The order of the low levels of BLiH⁷⁺ (line, R = 0.5 bohr)

Two electrons move in the continuum around fixed nuclei: B, Li and H lie on a line in that order, with spacing R, where R = 0.5. In atomic units Ĥ = h₁ + h₂ + 1/r₁₂, with h = −∇²/2 − 5/r_B − 3/r_Li − 1/r_H. Energies omit the nuclear repulsion, 3/0.5 + 15/0.5 + 5/1 = 41. The point group is C∞v, of whose rotations about the z axis only multiples of 45° are used to sort the states. Levels are numbered 1¹Σ⁺, 2¹Σ⁺, … in each sector. How much of their order can be proved?

Bounds are rounded outwards (lower ones down, upper ones up). Gaps come from the printed numbers.

The states of h below −1.95 are counted by the eigenvalues above 1 of its Birman–Schwinger kernel. Expanding that in 1950 Sturmians, with a bound on the rest, shows that eigenvalue number 31 is at most 0.956, so there are only 30: 10×σ + 6×π + 3×δ + φ. Gaussian orbitals |i⟩ approximate those, and 3×σ + 2×π more allow for correlation. Bounds on their residuals prove h ≥ Σ eᵢ|i⟩⟨i| − 1.95(1 − P), where P projects on all 37. These are the main ones used below, with their radius about the centre of charge, their mean inverse distance from each kind of centre (which shows where they sit) and their e:

orbital | √⟨r²⟩ | ⟨1/r_B⟩ | ⟨1/r_Li⟩ | ⟨1/r_H⟩ | e
1σ | 0.390 | 4.72 | 2.52 | 1.15 | −20.056
2σ | 0.557 | 2.36 | 3.19 | 1.94 | −12.000
1π | 0.777 | 1.62 | 1.54 | 1.06 | −7.969
3σ | 1.06 | 1.41 | 1.25 | 0.96 | −6.833
4σ | 1.2 | 1.23 | 1.27 | 1.61 | −5.341
5σ | 1.3 | 1.02 | 1.09 | 0.88 | −4.719
2π | 1.2 | 1.00 | 1.01 | 1.00 | −4.561
1δ | 1.4 | 0.87 | 0.87 | 0.75 | −4.137
3π | 1.7 | 0.80 | 0.79 | 0.63 | −3.848
6σ | 2.1 | 0.71 | 0.67 | 0.56 | −3.424

Without repulsion a configuration has its bare energy, the sum of its e. A state with an electron outside P is only known to lie above −20.056 − 1.95 = −22.006, a ceiling on every bound from these orbitals. Bazley's projection restores part of the repulsion: by Cauchy–Schwarz, 1/r₁₂ is at least the operator that is (Q r₁₂ Q)⁻¹ on a set Q of configurations and 0 elsewhere, so that replacement lowers every level. Here Q holds all 1369 products, and the true Ĥ in the same space gives upper bounds (52 s). Each gap is relative to the level's distance below the one-electron ion at −20.053.

level | leading configuration (uncertified) | its bare energy | lower | upper | gap
1¹Σ⁺ | (1σ)² 99% | −20.056 − 20.056 = −40.112 | −37.450 | −37.211 | 1.4%
1³Σ⁺ | 1σ 2σ over 99% | −20.056 − 12.000 = −32.056 | −30.540 | −30.504 | 0.34%
2¹Σ⁺ | 1σ 2σ 98% | −20.056 − 12.000 = −32.056 | −29.927 | −29.719 | 2.2%
1³Π | 1σ 1π 99% | −20.056 − 7.969 = −28.025 | −26.676 | −26.637 | 0.59%
1¹Π | 1σ 1π 98% | −20.056 − 7.969 = −28.025 | −26.495 | −26.395 | 1.6%
2³Σ⁺ | 1σ 3σ 99% | −20.056 − 6.833 = −26.889 | −25.791 | −25.768 | 0.40%
3¹Σ⁺ | 1σ 3σ 97% | −20.056 − 6.833 = −26.889 | −25.646 | −25.571 | 1.4%
3³Σ⁺ | 1σ 4σ 97% | −20.056 − 5.341 = −25.397 | −24.457 | −24.419 | 0.87%
4¹Σ⁺ | 1σ 4σ 95% | −20.056 − 5.341 = −25.397 | −24.357 | −24.254 | 2.5%
4³Σ⁺ | 1σ 5σ 96% | −20.056 − 4.719 = −24.775 | −23.876 | −23.839 | 0.98%
5¹Σ⁺ | 1σ 5σ 96% | −20.056 − 4.719 = −24.775 | −23.860 | −23.810 | 1.3%
2³Π | 1σ 2π 97% | −20.056 − 4.561 = −24.617 | −23.721 | −23.685 | 0.99%
2¹Π | 1σ 2π 97% | −20.056 − 4.561 = −24.617 | −23.702 | −23.655 | 1.3%
1³Δ | 1σ 1δ 97% | −20.056 − 4.137 = −24.193 | −23.410 | −23.347 | 1.9%
1¹Δ | 1σ 1δ 97% | −20.056 − 4.137 = −24.193 | −23.408 | −23.339 | 2.1%
3³Π | 1σ 3π 97% | −20.056 − 3.848 = −23.904 | −23.194 | −23.168 | 0.83%
3¹Π | 1σ 3π 94% | −20.056 − 3.848 = −23.904 | −23.154 | −23.105 | 1.6%
5³Σ⁺ | 1σ 6σ 97% | −20.056 − 3.424 = −23.480 | −22.876 | −22.854 | 0.79%

The same calculation puts every other level at −22.837 or above, so exactly 5·1 + 4·2 + 5·3 + 4·6 = 52 states lie lower, counting each level's spin and spatial degeneracy. The proved order is 1¹Σ⁺ < 1³Σ⁺ < 2¹Σ⁺ < 1³Π < 1¹Π < 2³Σ⁺ < 3¹Σ⁺ < 3³Σ⁺ < 4¹Σ⁺ < {4³Σ⁺, 5¹Σ⁺} < {2³Π, 2¹Π} < {1³Δ, 1¹Δ} < 3³Π < 3¹Π < 5³Σ⁺, with overlapping enclosures in braces.

Separate Temple–Lehmann bounds with correlated Gaussians narrow 1¹Σ⁺ to [−37.2227146, −37.2226843], 1³Σ⁺ to [−30.507081, −30.506893], 2¹Σ⁺ to [−29.73476, −29.73408] and 1³Π to [−26.642004, −26.641152].

Where one configuration makes up at least half of both a triplet and a singlet of the same symmetry, the best of these enclosures test Hund's rule. The means are those of the pure configuration in each spin:

configuration | levels | ⟨r₁₂⟩ | ⟨1/r₁₂⟩ | singlet − triplet | lower level
1σ 2σ | 1³Σ⁺, 2¹Σ⁺ | 0.735, 0.579 | 1.57, 2.44 | [0.772133, 0.773001] | triplet
1σ 1π | 1³Π, 1¹Π | 0.829, 0.753 | 1.43, 1.73 | [0.146152, 0.247004] | triplet
1σ 3σ | 2³Σ⁺, 3¹Σ⁺ | 1.03, 1.00 | 1.15, 1.39 | [0.122, 0.220] | triplet
1σ 4σ | 3³Σ⁺, 4¹Σ⁺ | 1.22, 1.20 | 1.01, 1.18 | [0.062, 0.203] | triplet
1σ 5σ | 4³Σ⁺, 5¹Σ⁺ | 1.26, 1.25 | 0.958, 1.01 | [−0.021, 0.066] | undecided
1σ 2π | 2³Π, 2¹Π | 1.24, 1.23 | 0.967, 1.01 | [−0.017, 0.066] | undecided
1σ 1δ | 1³Δ, 1¹Δ | 1.34, 1.33 | 0.873, 0.886 | [−0.061, 0.071] | undecided
1σ 3π | 3³Π, 3¹Π | 1.66, 1.65 | 0.755, 0.828 | [0.014, 0.089] | triplet